Delsarte–Yudin and Cohn–Woo three-point bounds for 33 particles on the sphere S³ with the long-range repulsion −√r

N = 33 classical particles lie on the unit sphere in ℝ⁴, and r is the chord between two. The energy E sums −√r over all 528 pairs, and E₀ is its minimum.

Bounds are rounded outwards (lower ones down, upper ones up). The percentages that pairs and triples leave or close come from the printed bounds.

With t = x·y = 1 − r²/2, a pair has f(t) = −(2 − 2t)^(1/4). The zonal polynomials of S³ are P₁ = t, P₂ = (4t² − 1)/3, P₃ = 2t³ − t, P₄ = (16t⁴ − 12t² + 1)/5, P₅ = (16t⁵ − 16t³ + 3t)/3, P₆ = (64t⁶ − 80t⁴ + 24t² − 1)/7, … By the addition theorem, each structure factor S_k = 1 + (2/33) Σ_pairs P_k(t) is a sum of squares. For h = Σ c_k P_k,
E = 544.5 c₀ − 16.5 h(1) + Σ_pairs (f − h) + 16.5 Σ_(k≥1) c_k S_k,
so E₀ ≥ 544.5 c₀ − 16.5 h(1) if h ≤ f and c₁, c₂, … ≥ 0.

Where should h touch f? The uniform moments are ⟨t^j⟩ = 0, 1/4, 0, 1/8, 0, 5/64, 0, … If S₁ to S_m vanished, a particle's 32 partners would have Σ t^j = 33⟨t^j⟩ − 1 = −1, 29/4, −1, 25/8, −1, 101/64, −1, … up to j = m. Rule m, the Gauss or Radau quadrature for these sums, puts w partners at each root t of a polynomial. As f's derivatives are nonnegative, its Hermite interpolant there is an h ≤ f. Each has c_k ≥ 0, and proves E₀ ≥ 16.5 Σ w f. The last column is the rule's own 1 + Σ w P_(m+1)(t), which no real configuration can make negative. All entries are calculated from the unrounded t and w.
m | polynomial | t (w) | f(t) | lower bound | S_(m+1)
1 | 32t + 1 | −1/32 (32) | −1.198 | −632.8 | −9.6
2 | (t + 1)(124t − 25) | −1 (6.2), 0.202 (25.8) | −1.414, −1.124 | −623.22 | −10
3 | 112t² + 12t − 25 | −0.529 (15.25), 0.422 (16.75) | −1.322, −1.037 | −619.33 | −4.5
4 | (t + 1)(150t² − 26t − 25) | −1 (2.08), −0.331 (16.78), 0.504 (13.14) | −1.414, −1.277, −0.9980 | −618.514 | −3.8
5 | 38t³ + 12t² − 15t − 2 | −0.749 (6.67), −0.126 (14.85), 0.559 (10.48) | −1.368, −1.225, −0.9691 | −618.2070 | −0.74
6 | (t + 1)(208t³ + 42t² − 78t − 7) | −1 (0.52), −0.680 (7.31), −0.087 (14.06), 0.566 (10.11) | −1.414, −1.354, −1.214, −0.9653 | −618.1837 | 2.8
At m = 7, 48t⁴ + 160t³ + 24t² − 60t − 7 has a root outside (−1, 1). Rule 6 has S₈ = 4.5, S₉ = −1.9, S₁₀ = 0.068, S₁₁ = 1.0, S₁₂ = 1.3. Imposing S_k ≥ 0 up to k = 22 gives −618.1765.

For an explicit h of degree 5, round the nodes to −0.75, −0.75, −0.15, −0.15, 0.55, 0.55 (doubled where h is tangent). Calculated unrounded and shown to 7 decimals, f's divided differences are
order 0: −1.3677824, −1.3677824, −1.231493, −1.231493, −0.9740037, −0.9740037
order 1: 0.1953975, 0.2271489, 0.2677159, 0.3678418, 0.5411132
order 2: 0.0529191, 0.0676116, 0.1430371, 0.2475305
order 3: 0.0244874, 0.0580196, 0.1492763
order 4: 0.025794, 0.0701974
order 5: 0.0341565
h = −1.3677824 + 0.1953975(t + 0.75) + 0.0529191(t + 0.75)² + 0.0244874(t + 0.75)²(t + 0.15) + 0.025794(t + 0.75)²(t + 0.15)² + 0.0341565(t + 0.75)²(t + 0.15)²(t − 0.55)
= −1.1893125 + 0.2959114t + 0.1074933t² + 0.0724537t³ + 0.0684896t⁴ + 0.0341565t⁵
= −1.153878 + 0.3428121 P₁ + 0.1191454 P₂ + 0.0533051 P₃ + 0.021403 P₄ + 0.0064043 P₅.
Here f − h = (t + 0.75)²(t + 0.15)²(t − 0.55)² f⁽⁶⁾(ξ)/720 ≥ 0, h(1) = −0.610808 and E₀ ≥ −618.209.

Could real particles follow rule 6? Call its shells A, B, C, D. The polynomials ℓ_a = Σ ℓ_ak P_k that are 1 on shell a and 0 on the others are −0.0368 − 0.2737 P₁ − 0.3316 P₂ − 1.0947 P₃, 0.3426 − 0.1182 P₁ + 1.6561 P₂ + 2.1169 P₃, 0.3009 − 0.6492 P₁ − 2.3645 P₂ − 1.4144 P₃, 0.3933 + 1.0411 P₁ + 1.04 P₂ + 0.3922 P₃. Sums of their products would be uniform averages, so a pair in shell c, at t, would carry 33 Σ ℓ_ak ℓ_bk P_k(t)/n_k − ℓ_a(1)δ_bc − ℓ_b(1)δ_ac triangles with the other sides a and b, where n_k = 1, 4, 9, 16 counts harmonics. The table uses the unrounded t and ℓ, and takes each triangle on one of its sides.
ab on c | Gram determinant | count
AA on A | −4 | 0.832
AB on A | −2.824 | −1.915
AC on A | −1.182 | 1.977
AD on A | −0.188 | −1.373
BB on A | −1.852 | 4.572
BC on A | −0.59 | −5.413
BD on A | −0.013 | 10.065
CC on A | −0.031 | 15.885
CD on A | −0.229 | 1.609
DD on A | −1.281 | −0.189
BB on B | −1.019 | −0.878
BC on B | −0.014 | 2.711
BD on B | 0.278 | 4.15
CC on B | 0.511 | 6.65
CD on B | 0.277 | 5.082
DD on B | −0.539 | 0.163
CC on C | 0.976 | 4.669
CD on C | 0.673 | 4.342
DD on C | 0.296 | 3.069
DD on D | 0.402 | 4.739
The count is negative for AB on A, AD on A, BC on A, DD on A and BB on B. The count is positive, although a negative determinant forbids the triangle, for AA on A, AC on A, BB on A, BD on A, CC on A, CD on A, BC on B and DD on B.

For three distinct particles x, y, z let u = x·y, v = x·z, p = y·z − uv and q = (1 − u²)(1 − v²). The zonal polynomials of the azimuths about x become Q₀ = 1, Q₁ = p, Q₂ = (3p² − q)/2, Q₃ = (5p³ − 3pq)/2, Q₄ = (35p⁴ − 30p²q + 3q²)/8, Q₅ = (63p⁵ − 70p³q + 15pq²)/8, … Averaged over triples, M_k[i, j] = 31⟨u^i v^j Q_k⟩ + ⟨u^(i+j) (1 − u²)^k⟩ is positive semidefinite, by the same addition theorem, and the Gram determinant requires q ≥ p². A semidefinite program adds this up to total degree D, and interval arithmetic verifies its bound.
D | moments | nearest shells t (w) with w > 0.06, uncertified | lower bound | seconds
12 | 101 | …, −0.71 (4.7), −0.31 (5.6), −0.02 (10.3), 0.55 (4.5), 0.58 (5.4) | −618.1756 | 1.4
14 | 146 | …, −0.26 (7.2), −0.005 (8.1), 0.23 (0.5), 0.56 (7.8), 0.61 (1.9) | −618.1712 | 3.0
16 | 203 | …, −0.37 (3.3), −0.15 (7.6), 0.06 (5.4), 0.48 (1), 0.58 (8.8) | −618.1692 | 12

The best of 1000 numerical descents has, numerically, 5 kinds of site (12 + 8 + 6 + 6 + 1), with t from −0.904 to 0.611. Its verified energy gives −618.1692 ≤ E₀ ≤ −618.1436. Random positions average −607.53, so the correlation energy (the amount that the upper bound saves) is 10.61. Pairs alone leave 0.31% of the correlation energy. Triples close 2.7% of that at D = 12, 16.1% at D = 14 and 22.2% at D = 16, leaving 0.24%.

At D = 14 the gain over pairs (uncertified) falls to 13% without M₁, 40% without M₂ and 39% without M₃. It stays above 95% without any one of q ≥ p², M₀, M₄ and M₅. These tests don't cover the other constraints. At D = 16, S₁ to S₁₀ are 0, 0, 0, 0, 0.00065, 0.028, 3.6, 2.1, 0.28, 0.26 in the relaxed optimum (where 0 means under 10⁻⁴) and 1.8×10⁻⁹, 1.2×10⁻⁶, 0.0019, 0.020, 0.0097, 0.14, 3.5, 1.8, 0.12, 0.97 in the trial. On the trial, the certificate's slack comes from penalized triangles (43%), M₂ (28%), M₃ (9%), M₄ (8%), M₁ (6%) and smaller terms (6%). No pair's slack can exceed the gap, so interval bounds on it show that a ground state has every r ≥ 0.27.